NeHe¹⁰⁺ at a bond length of 0.2: a two-sided bound from Temple's inequality, with a James–Coolidge function

Electrons 1 and 2 move around two fixed nuclei on the z axis: A, of charge 10, at z = −0.1, and B, of charge 2, at z = 0.1. Electron 1's distances from them are a₁ and b₁, electron 2's are a₂ and b₂, u is the distance between the electrons, and ∇ acts on the coordinates of both. E is the ground-state energy. In atomic units, without the constant Coulomb energy between A and B,
  H = −∇²/2 + V, with V = −10/a₁ − 10/a₂ − 2/b₁ − 2/b₂ + 1/u.
The task is to bound E from both sides, without a basis set. Proved bounds are rounded outwards at each step, starting from unrounded values, and the window comes from the printed bounds.

Use the prolate spheroidal coordinates λ₁ = (a₁ + b₁)/0.2 and μ₁ = (a₁ − b₁)/0.2, let p₁ = λ₁² − μ₁², and likewise for electron 2, so that V = 1/u − 120λ₁/p₁ − 120λ₂/p₂ + 80μ₁/p₁ + 80μ₂/p₂. The ground state is unique and positive, so it is a function of λ₁, μ₁, λ₂, μ₂ and u that is symmetric in 1 and 2. With Δ = ∇²,
  |∇λ₁|² = 100(λ₁² − 1)/p₁, |∇μ₁|² = 100(1 − μ₁²)/p₁, |∇u|² = 2, Δλ₁ = 200λ₁/p₁, Δμ₁ = −200μ₁/p₁, Δu = 4/u,
  ∇λ₁·∇u = (λ₁(p₁ − λ₂² − μ₂² + 100u²) + 2λ₂μ₁μ₂)/(2up₁),
  ∇μ₁·∇u = −(μ₁(−p₁ − λ₂² − μ₂² + 100u²) + 2λ₁λ₂μ₂)/(2up₁),
and likewise with 1 and 2 exchanged. The other products of gradients are 0.

Let E₁ be the next level among states of this form. On these states (H − E)(H − E₁) ≥ 0, as no level lies between. For a trial state with mean ⟨H⟩ < E₁ and variance σ² = ⟨H²⟩ − ⟨H⟩², that gives
  ⟨H⟩ − σ²/(E₁ − ⟨H⟩) ≤ E ≤ ⟨H⟩ (Temple's inequality).
E₁ may be replaced by a proved lower bound that is still above ⟨H⟩, but not by a variational estimate, which is too high. So first bound E₁ from below.

Leaving out the repulsion can only lower each level, and leaves sums of two orbital energies. The two orbitals have opposite angular momenta about the axis, and a larger angular momentum costs more. The lowest such state of this form is 1σ², and every other is at least as high as 1σ2σ or 1π².

To bound the orbital energies from below, let T = (k² − ∇²)/2 for one electron, and let −U be its attraction to the nuclei. By the Birman–Schwinger principle, it has as many levels below −k²/2 as kT⁻¹U has eigenvalues above k. For one nucleus of charge Z, that operator's eigenvalues are Z/n, and its eigenfunctions are the Sturmians of shell n, which are hydrogen-like orbitals that all have the exponent k. Keep the shells n ≤ N on each nucleus, and raise its other eigenvalues to Z/(N + 1). The result is the constant 12/(N + 1) plus an operator of finite rank, whose eigenvalues come from the Sturmians' overlaps, such as (1 + kR) exp(−kR) for two 1s Sturmians a distance R apart. Solving for k, separately for each parity in x and y, gives these lower bounds:
  orbital | N = 1 | N = 2 | N = 3
  1σ | −62.17 | −60.62 | −60.18
  2σ | −21.55 | −19.67 | −19.44
  1π | −18.01 | −17.42 | −17.35
Those for N = 3 were verified in interval arithmetic. They give −79.62 for 1σ2σ and −34.70 for 1π², which proves E₁ ≥ −79.62.

Now take ψ = P exp(−S), with P a polynomial and S = α(λ₁ + λ₂) + β(μ₁ + μ₂). Then
  Hψ = (WP + ∇S·∇P − ΔP/2) exp(−S), with W = V + ΔS/2 − |∇S|²/2.
If every term of P has a factor 1 + u/2 or u², the pole 1/u cancels. The variance is the mean square of Hψ/ψ − ⟨H⟩, the deviation of the local energy. The tables of regions show where that is large, but do not steer the search. Each round screens the unused terms in a fixed list of 46, with rough integrals and exponents. It shortlists the three that look best and, at random, up to three that look poorer, optimizes these more accurately, and keeps whichever gives the least σ². From round 4 on, it also keeps the runner-up, not counting near-ties, if that cuts σ² by a further 12% or so. For each state that is kept, P is optimized again after S is rounded. These rounds are only computed, and the last state is then treated rigorously.

Start with S = 1.06(λ₁ + λ₂) + 0.92(μ₁ + μ₂) and P = 1 + u/2.
Then ⟨H⟩ ≈ −113.16 and σ² ≈ 27. Temple's correction is about 27/34 ≈ 0.79.

Round 1. Of five regions, which may overlap, these have the largest shares of the variance:
  region | probability | share of σ² | mean deviation there
  an electron within 0.05 of a nucleus | 16% | 58% | −2
  μ₁μ₂ > 0.4 | 29% | 20% | −0.7
  μ₁μ₂ < −0.4 | 4% | 32% | −8
With the parameters that minimize σ² for each shortlisted term:
  term | its coefficient | ⟨H⟩ | σ²
  (1 + u/2)(λ₁³ + λ₂³) | no gain (meaning under about 1%)
  (1 + u/2)(λ₁μ₂² + λ₂μ₁²) | 0.023 | −113.24 | 12.5
  (1 + u/2)(λ₁μ₁² + λ₂μ₂²) | 0.045 | −113.21 | 12.9
  u⁴ | no gain
  (1 + u/2)(μ₁² + μ₂²) | 0.064 | −113.25 | 7.37
  (1 + u/2)(λ₁²μ₁ + λ₂²μ₂) | −0.0039 | −113.13 | 26.6
Keep (1 + u/2)(μ₁² + μ₂²). Rounded, S = 1.05(λ₁ + λ₂) + 0.84(μ₁ + μ₂) and P = (1 + u/2)(1 + 0.07(μ₁² + μ₂²)).
Then ⟨H⟩ ≈ −113.24 and σ² ≈ 7.6. Temple's correction is about 7.6/34 ≈ 0.22.

Round 2. Of five regions, which may overlap, these have the largest shares of the variance:
  region | probability | share of σ² | mean deviation there
  u < 0.1 | 11% | 24% | −3.2
  an electron within 0.05 of a nucleus | 16% | 29% | −0.9
  μ₁μ₂ > 0.4 | 27% | 25% | −0.9
With the parameters that minimize σ² for each shortlisted term:
  term | its coefficient | ⟨H⟩ | σ²
  (1 + u/2)(λ₁μ₁μ₂ + λ₂μ₁μ₂) | 0.0095 | −113.26 | 6.35
  u² | −0.61 | −113.27 | 3.10
  u²(λ₁ + λ₂) | −0.084 | −113.26 | 4.89
  u²(μ₁ + μ₂) | 0.32 | −113.26 | 5.08
Keep u². Rounded, S = 1.043(λ₁ + λ₂) + 0.837(μ₁ + μ₂) and P = (1 + u/2)(1 + 0.07(μ₁² + μ₂²)) − 0.6u².
Then ⟨H⟩ ≈ −113.27 and σ² ≈ 3.1. Temple's correction is about 3.1/34 ≈ 0.091.

Round 3. Of five regions, which may overlap, these have the largest shares of the variance:
  region | probability | share of σ² | mean deviation there
  an electron within 0.05 of a nucleus | 16% | 41% | −0.8
  μ₁μ₂ > 0.4 | 28% | 20% | within ±0.05
  μ₁μ₂ < −0.4 | 5% | 19% | −1.4
With the parameters that minimize σ² for each shortlisted term:
  term | its coefficient | ⟨H⟩ | σ²
  (1 + u/2)(μ₁²μ₂ + μ₁μ₂²) | −0.0050 | −113.27 | 2.98
  (1 + u/2)(μ₁³ + μ₂³) | 0.016 | −113.27 | 1.70
  u³ | 0.77 | −113.27 | 2.59
  u²(μ₁³ + μ₂³) | 0.13 | −113.27 | 2.42
Keep (1 + u/2)(μ₁³ + μ₂³). Rounded, S = 1.044(λ₁ + λ₂) + 0.85(μ₁ + μ₂) and P = (1 + u/2)(1 + 0.08(μ₁² + μ₂²) + 0.016(μ₁³ + μ₂³)) − 0.6u².
Then ⟨H⟩ ≈ −113.27 and σ² ≈ 1.7. Temple's correction is about 1.7/34 ≈ 0.050.

Round 4. Of five regions, which may overlap, these have the largest shares of the variance:
  region | probability | share of σ² | mean deviation there
  u < 0.1 | 11% | 22% | −0.8
  an electron within 0.05 of a nucleus | 16% | 31% | −0.1
  μ₁μ₂ > 0.4 | 28% | 38% | 0.5
With the parameters that minimize σ² for each shortlisted term:
  term | its coefficient | ⟨H⟩ | σ²
  u⁴ | 0.61 | −113.275 | 1.43
  u³ | 0.70 | −113.276 | 1.28
  u²(λ₁²μ₂ + λ₂²μ₁) | no gain
  (1 + u/2)(λ₁μ₁μ₂ + λ₂μ₁μ₂) | no gain
  (1 + u/2)(λ₁μ₁ + λ₂μ₂) | 0.012 | −113.278 | 1.37
The table's best two together give σ² ≈ 0.981.
Keep u³ and (1 + u/2)(λ₁μ₁ + λ₂μ₂). Rounded, S = 1.036(λ₁ + λ₂) + 0.857(μ₁ + μ₂) and P = (1 + u/2)(1 + 0.082(μ₁² + μ₂²) + 0.018(μ₁³ + μ₂³) + 0.012(λ₁μ₁ + λ₂μ₂)) − 0.9u² + 0.7u³.
Then ⟨H⟩ ≈ −113.280 and σ² ≈ 1.0. Temple's correction is about 1.0/34 ≈ 0.029.

Round 5. Of five regions, which may overlap, these have the largest shares of the variance:
  region | probability | share of σ² | mean deviation there
  u < 0.1 | 11% | 23% | −0.2
  an electron within 0.05 of a nucleus | 16% | 43% | −0.2
  μ₁μ₂ > 0.4 | 28% | 43% | 0.2
With the parameters that minimize σ² for each shortlisted term:
  term | its coefficient | ⟨H⟩ | σ²
  u⁴ | −0.96 | −113.280 | 0.907
  u²(μ₁ + μ₂) | no gain
  (1 + u/2)(λ₁²λ₂ + λ₁λ₂²) | −0.00028 | −113.280 | 0.930
  u²(λ₁μ₂ + λ₂μ₁) | no gain
  u²(μ₁² + μ₂²) | −0.040 | −113.280 | 0.939
  (1 + u/2)(λ₁μ₂² + λ₂μ₁²) | no gain
Keep u⁴. Rounded, S = 1.037(λ₁ + λ₂) + 0.855(μ₁ + μ₂) and P = (1 + u/2)(1 + 0.082(μ₁² + μ₂²) + 0.017(μ₁³ + μ₂³) + 0.01(λ₁μ₁ + λ₂μ₂)) − 1.1u² + 1.5u³ − u⁴.
Then ⟨H⟩ ≈ −113.279 and σ² ≈ 0.94. Temple's correction is about 0.94/34 ≈ 0.028.

Round 6. With the parameters that minimize σ² for each shortlisted term:
  term | its coefficient | ⟨H⟩ | σ²
  u²(λ₁²μ₁ + λ₂²μ₂) | no gain
  u³(λ₁ + λ₂) | no gain
  u³(λ₁μ₂ + λ₂μ₁) | no gain
  (1 + u/2)(λ₁μ₂ + λ₂μ₁) | −0.0029 | −113.280 | 0.859
Two more, within 2% of the best, are left out of the table.
Keep (1 + u/2)(λ₁μ₂ + λ₂μ₁). Rounded, S = 1.04(λ₁ + λ₂) + 0.85(μ₁ + μ₂) and P = (1 + u/2)(1 + 0.082(μ₁² + μ₂²) + 0.017(μ₁³ + μ₂³) + 0.01(λ₁μ₁ + λ₂μ₂) − 0.003(λ₁μ₂ + λ₂μ₁)) − 1.1u² + 1.6u³ − u⁴.
Then ⟨H⟩ ≈ −113.280 and σ² ≈ 0.88. Temple's correction is about 0.88/34 ≈ 0.026.

Round 7. Of five regions, which may overlap, these have the largest shares of the variance:
  region | probability | share of σ² | mean deviation there
  u < 0.1 | 11% | 23% | 0.3
  an electron within 0.05 of a nucleus | 16% | 44% | 0.2
  μ₁μ₂ > 0.4 | 28% | 43% | 0.3
With the parameters that minimize σ² for each shortlisted term:
  term | its coefficient | ⟨H⟩ | σ²
  u²(μ₁³ + μ₂³) | 0.071 | −113.281 | 0.742
  u²(λ₁μ₂² + λ₂μ₁²) | −0.017 | −113.281 | 0.771
  u⁴(μ₁ + μ₂) | no gain
One more, within 2% of the best, is left out of the table.
Keep u²(μ₁³ + μ₂³). Rounded, S = 1.041(λ₁ + λ₂) + 0.844(μ₁ + μ₂) and P = (1 + u/2)(1 + 0.08(μ₁² + μ₂²) + 0.014(μ₁³ + μ₂³) + 0.01(λ₁μ₁ + λ₂μ₂) − 0.006(λ₁μ₂ + λ₂μ₁)) − u² + 1.6u³ − 1.1u⁴ + 0.07u²(μ₁³ + μ₂³).
Then ⟨H⟩ ≈ −113.281 and σ² ≈ 0.77. Temple's correction is about 0.77/34 ≈ 0.023.

Round 8. With the parameters that minimize σ² for each shortlisted term:
  term | its coefficient | ⟨H⟩ | σ²
  (1 + u/2)(λ₁² + λ₂²) | no gain
  (1 + u/2)(λ₁²λ₂ + λ₁λ₂²) | −0.00031 | −113.281 | 0.679
  (1 + u/2)(λ₁²μ₁ + λ₂²μ₂) | no gain
  u³(μ₁³ + μ₂³) | −0.21 | −113.281 | 0.705
One more, within 2% of the best, is left out of the table.
Keep (1 + u/2)(λ₁²λ₂ + λ₁λ₂²). Rounded, S = 1.038(λ₁ + λ₂) + 0.844(μ₁ + μ₂) and P = (1 + u/2)(1 + 0.08(μ₁² + μ₂²) + 0.013(μ₁³ + μ₂³) + 0.01(λ₁μ₁ + λ₂μ₂) − 0.005(λ₁μ₂ + λ₂μ₁) − 0.0003(λ₁²λ₂ + λ₁λ₂²)) − 1.1u² + 1.7u³ − u⁴ + 0.08u²(μ₁³ + μ₂³).
Then ⟨H⟩ ≈ −113.281 and σ² ≈ 0.70. Temple's correction is about 0.70/34 ≈ 0.021.

Round 9. Of five regions, which may overlap, these have the largest shares of the variance:
  region | probability | share of σ² | mean deviation there
  u < 0.1 | 11% | 24% | 0.2
  an electron within 0.05 of a nucleus | 16% | 41% | within ±0.05
  μ₁μ₂ > 0.4 | 28% | 37% | 0.2
With the parameters that minimize σ² for each shortlisted term:
  term | its coefficient | ⟨H⟩ | σ²
  (1 + u/2)(μ₁ + μ₂) | no gain
  u²(λ₁ + λ₂) | 0.050 | −113.281 | 0.638
  λ₁λ₂(1 + u/2) | no gain
Two more, within 2% of the best, are left out of the table.
Keep u²(λ₁ + λ₂). Rounded, S = 1.037(λ₁ + λ₂) + 0.843(μ₁ + μ₂) and P = (1 + u/2)(1 + 0.08(μ₁² + μ₂²) + 0.013(μ₁³ + μ₂³) + 0.0096(λ₁μ₁ + λ₂μ₂) − 0.006(λ₁μ₂ + λ₂μ₁) − 0.0005(λ₁²λ₂ + λ₁λ₂²)) − 1.2u² + 1.4u³ − u⁴ + 0.08u²(μ₁³ + μ₂³) + 0.05u²(λ₁ + λ₂).
Then ⟨H⟩ ≈ −113.281 and σ² ≈ 0.65. Temple's correction is about 0.65/34 ≈ 0.019.

Round 10. With the parameters that minimize σ² for each shortlisted term:
  term | its coefficient | ⟨H⟩ | σ²
  u²(λ₁² + λ₂²) | no gain
  μ₁μ₂u² | −0.092 | −113.281 | 0.597
  u³(μ₁³ + μ₂³) | −0.22 | −113.281 | 0.597
  (1 + u/2)(λ₁²μ₂ + λ₂²μ₁) | no gain
  (1 + u/2)(λ₁³ + λ₂³) | 0.00012 | −113.281 | 0.629
  u²(μ₁²μ₂ + μ₁μ₂²) | 0.068 | −113.281 | 0.582
Keep u²(μ₁²μ₂ + μ₁μ₂²). Rounded, S = 1.036(λ₁ + λ₂) + 0.843(μ₁ + μ₂) and P = (1 + u/2)(1 + 0.082(μ₁² + μ₂²) + 0.014(μ₁³ + μ₂³) + 0.01(λ₁μ₁ + λ₂μ₂) − 0.006(λ₁μ₂ + λ₂μ₁) − 0.0007(λ₁²λ₂ + λ₁λ₂²)) − 1.2u² + 1.2u³ − u⁴ + 0.08u²(μ₁³ + μ₂³) + 0.07u²(λ₁ + λ₂) + 0.07u²(μ₁²μ₂ + μ₁μ₂²).
Then ⟨H⟩ ≈ −113.281 and σ² ≈ 0.59. Temple's correction is about 0.59/34 ≈ 0.017.

Round 11. Of five regions, which may overlap, these have the largest shares of the variance:
  region | probability | share of σ² | mean deviation there
  u < 0.1 | 11% | 24% | 0.1
  an electron within 0.05 of a nucleus | 16% | 42% | 0.1
  μ₁μ₂ > 0.4 | 28% | 38% | 0.2
With the parameters that minimize σ² for each shortlisted term:
  term | its coefficient | ⟨H⟩ | σ²
  u³(μ₁³ + μ₂³) | −0.18 | −113.281 | 0.557
  (1 + u/2)(λ₁²μ₂ + λ₂²μ₁) | no gain
  u³(μ₁ + μ₂) | no gain
  u²(λ₁μ₂ + λ₂μ₁) | no gain
Two more, within 2% of the best, are left out of the table.
Keep u³(μ₁³ + μ₂³). Rounded, S = 1.036(λ₁ + λ₂) + 0.843(μ₁ + μ₂) and P = (1 + u/2)(1 + 0.082(μ₁² + μ₂²) + 0.013(μ₁³ + μ₂³) + 0.01(λ₁μ₁ + λ₂μ₂) − 0.006(λ₁μ₂ + λ₂μ₁) − 0.00065(λ₁²λ₂ + λ₁λ₂²)) − 1.1u² + 1.07u³ − 0.95u⁴ + 0.15u²(μ₁³ + μ₂³) + 0.0686u²(λ₁ + λ₂) + 0.06u²(μ₁²μ₂ + μ₁μ₂²) − 0.17u³(μ₁³ + μ₂³).
Then ⟨H⟩ ≈ −113.281 and σ² ≈ 0.58. Temple's correction is about 0.58/34 ≈ 0.017.
One more round still finds a gain, but only 11 rounds were planned, so stop here.

For the last state kept, Neumann's expansion of 1/u reduces the integrals to one dimension, where they were enclosed in interval arithmetic. One term of (Hψ)² has a factor 1/u², which that expansion can't treat. It is the square of a vector's component along the line between the electrons, and where they are close it was bounded by the whole vector's square, which adds a little to the variance. The result is ⟨H⟩ ≈ −113.28114 and σ² ≤ 0.583. Temple's correction is at most 0.583/33.6 ≤ 0.0174, which proves −113.2986 ≤ E ≤ −113.2811, a window of 0.018.